The Hartree–Fock weight in diaminomaleonitrile, from energy moments

Diaminomaleonitrile, C₄H₄N₄, has the SMILES N#C/C(N)=C(/N)C#N, whose order numbers its heavy atoms. It is held planar, with these (y, z) in Å and their images under y → −y: N1 (−2.05, −2.34), C2 (−1.41, −1.37), C3 (−0.69, −0.14), N4 (−1.47, 1.00), H on N4 (−1.07, 1.93), H on N4 (−2.47, 0.93). Ĥ is the Coulomb Hamiltonian of 10 π electrons (46 more are frozen) in 8 orbitals: π₁² π₂² π₃² π₄² π₅² of Hartree–Fock (RHF) in cc-pVDZ, and the 3 virtual π combinations closest to the STO-3G space. Its rounded integrals define a finite-basis problem, not the continuum one. Energies are in mEh, with totals counted from E(RHF) = −371.569 Eh. The Fock levels are π₁ −604 (24% each on C3 and C5), π₂ −521 (20% each on N4 and N6), π₃ −477 (20% each on N1 and N8), π₄ −464 (23% each on N4 and N6), π₅ −304 (22% each on C3 and C5), π₆ 152 (23% each on C3 and C5), π₇ 339 (27% each on C2 and C7) and π₈ 437 (20% each on C3 and C5). Percentages are uncertified weights of orbitals on atoms and, below, of vectors in excitations i → a of the RHF determinant (only the largest are listed).

ψ is the lowest of 600 ¹A₁ states (in C₂v), with energy E₀. Bound w = |⟨Φ|ψ⟩|², for the RHF determinant Φ, from its Lanczos coefficients a_k (diagonal) and b_k, which encode its energy moments, and a sharp floor under the second level. Bounds are rounded outwards. Widths are taken from the printed bounds; other table entries, intermediate steps and diagnostics use unrounded values.

As exceptions, (V/D)², the share of the variance and the share of the slack come from the printed numbers.

The second ¹A₁ level (22% π₄ → π₆), rounded down, is β = 268. A verified Cholesky factorization of Ĥ − β plus a rank-one term proves that only ψ lies below it (this step needs the whole matrix, and is not timed below). So w is Φ's whole weight below 268. These are the heaviest excitations in ψ, each with the norm V and mean energy D of its part of ĤΦ, and the first-order weight (V/D)² (all uncertified):
excitation | coupling V | energy D | (V/D)² | weight in ψ
π₅² → π₆² | 67 | 514 | 0.017 | 0.019
π₁ π₅ → π₆ π₈ | 54 | 1214 | 0.0020 | 0.0053
π₂ π₃ → π₆ π₇ | 68 | 1214 | 0.0031 | 0.0053
π₃ π₄ → π₆ π₇ | 57 | 1206 | 0.0022 | 0.0052
π₅² → π₆ π₈ | 46 | 888 | 0.0027 | 0.0046

Their V² make up 26% of the variance, b₁² = 259.97². With a₁ = 0, Cantelli's inequality gives w ≥ 268²/(268² + 259.97²) ≈ 0.515. Next, a₂ = 913.97, so the Ritz values are 456.985 ∓ √(456.985² + 259.97²) = −68.77 and 982.74. As E₀ is below the first, averaging (Ĥ − 982.74)² in Φ gives w ≤ (259.97² + 982.74²)/1051.51² ≈ 0.935 (Gauss). For the other side, the pivots of the Lanczos matrix minus β start from d₁ = −268, with d₂ = 913.97 − 268 + 259.97²/268 = 898.2. Closing the chain with a* = β + b₂²/d₂ = 268 + 400.04²/898.2 = 446.2 makes β an eigenvalue, with the levels −94.8, 268 and 1186.9 (Gauss–Radau) and the lowest eigenvector (1, −0.3646, 0.2696). No spectrum with these moments has less weight below β (Chebyshev–Markov–Stieltjes), so w ≥ 1/(1 + 0.3646² + 0.2696²) ≈ 0.829.

Repeating this for 8 steps (3 ms to find a_k and b_k), the lowest levels also enclose E₀ (Lehmann, Ritz). The last column uses the uncertified w = 0.90604:
k | a_k | b_k | d_k | a* | E₀ ≥ | E₀ ≤ | w ≥ | w ≤ | width/(1 − w)
1 | 0 | 260 | −268 | 16 | −252.2 | 0 | 0.515 | 1 | 5.2
2 | 914 | 400 | 898 | 446 | −94.8 | −68.7 | 0.829 | 0.935 | 1.1
3 | 1505 | 661 | 1059 | 681 | −80.8 | −76.0 | 0.890 | 0.917 | 0.29
4 | 1653 | 867 | 972 | 1041 | −79.0 | −77.5 | 0.9012 | 0.9106 | 0.10
5 | 2003 | 922 | 962 | 1152 | −78.51 | −78.09 | 0.9042 | 0.9077 | 0.037
6 | 2290 | 888 | 1138 | 961 | −78.36 | −78.24 | 0.9054 | 0.9066 | 0.013
7 | 2053 | 910 | 1092 | 1026 | −78.319 | −78.287 | 0.90586 | 0.90622 | 0.0038
8 | 2493 | 1287 | 1467 | 1397 | −78.308 | −78.296 | 0.90598 | 0.90613 | 0.0016

At k = 3, 59% of the slack is in the lower bound, whose spectrum puts 0.047 at 268. The true second level has 0.0032, and the heaviest excited levels have 0.012 at 402 (57% π₅ → π₇), 0.016 at 774 (12% π₄ π₅ → π₆ π₇) and 0.011 at 784 (18% π₅² → π₆ π₈), uncertified. Lowering β to 95 or −9 would leave w ≥ 0.837 or 0.604. Knowing E₀ = −78.30 would give Eckart's w ≥ 268/346.30 ≈ 0.773, and Gordon's w ≤ 1/(1 + (78.30/259.97)²) ≈ 0.917, and then [0.893, 0.909] at k = 2, [0.9037, 0.9069] at k = 3 and [0.90536, 0.90625] at k = 4.

Varying C3–C5 (moving its two sides rigidly), with new orbitals each time:
C3–C5 | b₁ | a₂ | b₂ | β | w ≥ (Cantelli) | w at k = 2 | w later | heaviest excitation
1.20 Å | 260 | 958 | 395 | 326 | 0.611 | [0.863, 0.940] | [0.9181, 0.9224] at k = 4 | 0.76% π₂ π₃ → π₆ π₇
1.38 Å | 260 | 914 | 400 | 268 | 0.515 | [0.829, 0.935] | [0.9042, 0.9077] at k = 5 | 1.9% π₅² → π₆²
1.50 Å | 260 | 891 | 409 | 236 | 0.450 | [0.801, 0.932] | [0.8918, 0.8937] at k = 6 | 3.0% π₅² → π₆²
1.70 Å | 262 | 862 | 427 | 193 | 0.352 | [0.747, 0.928] | [0.8622, 0.8661] at k = 6 | 5.7% π₅² → π₆²

So w falls at each step from 1.20 Å to 1.70 Å.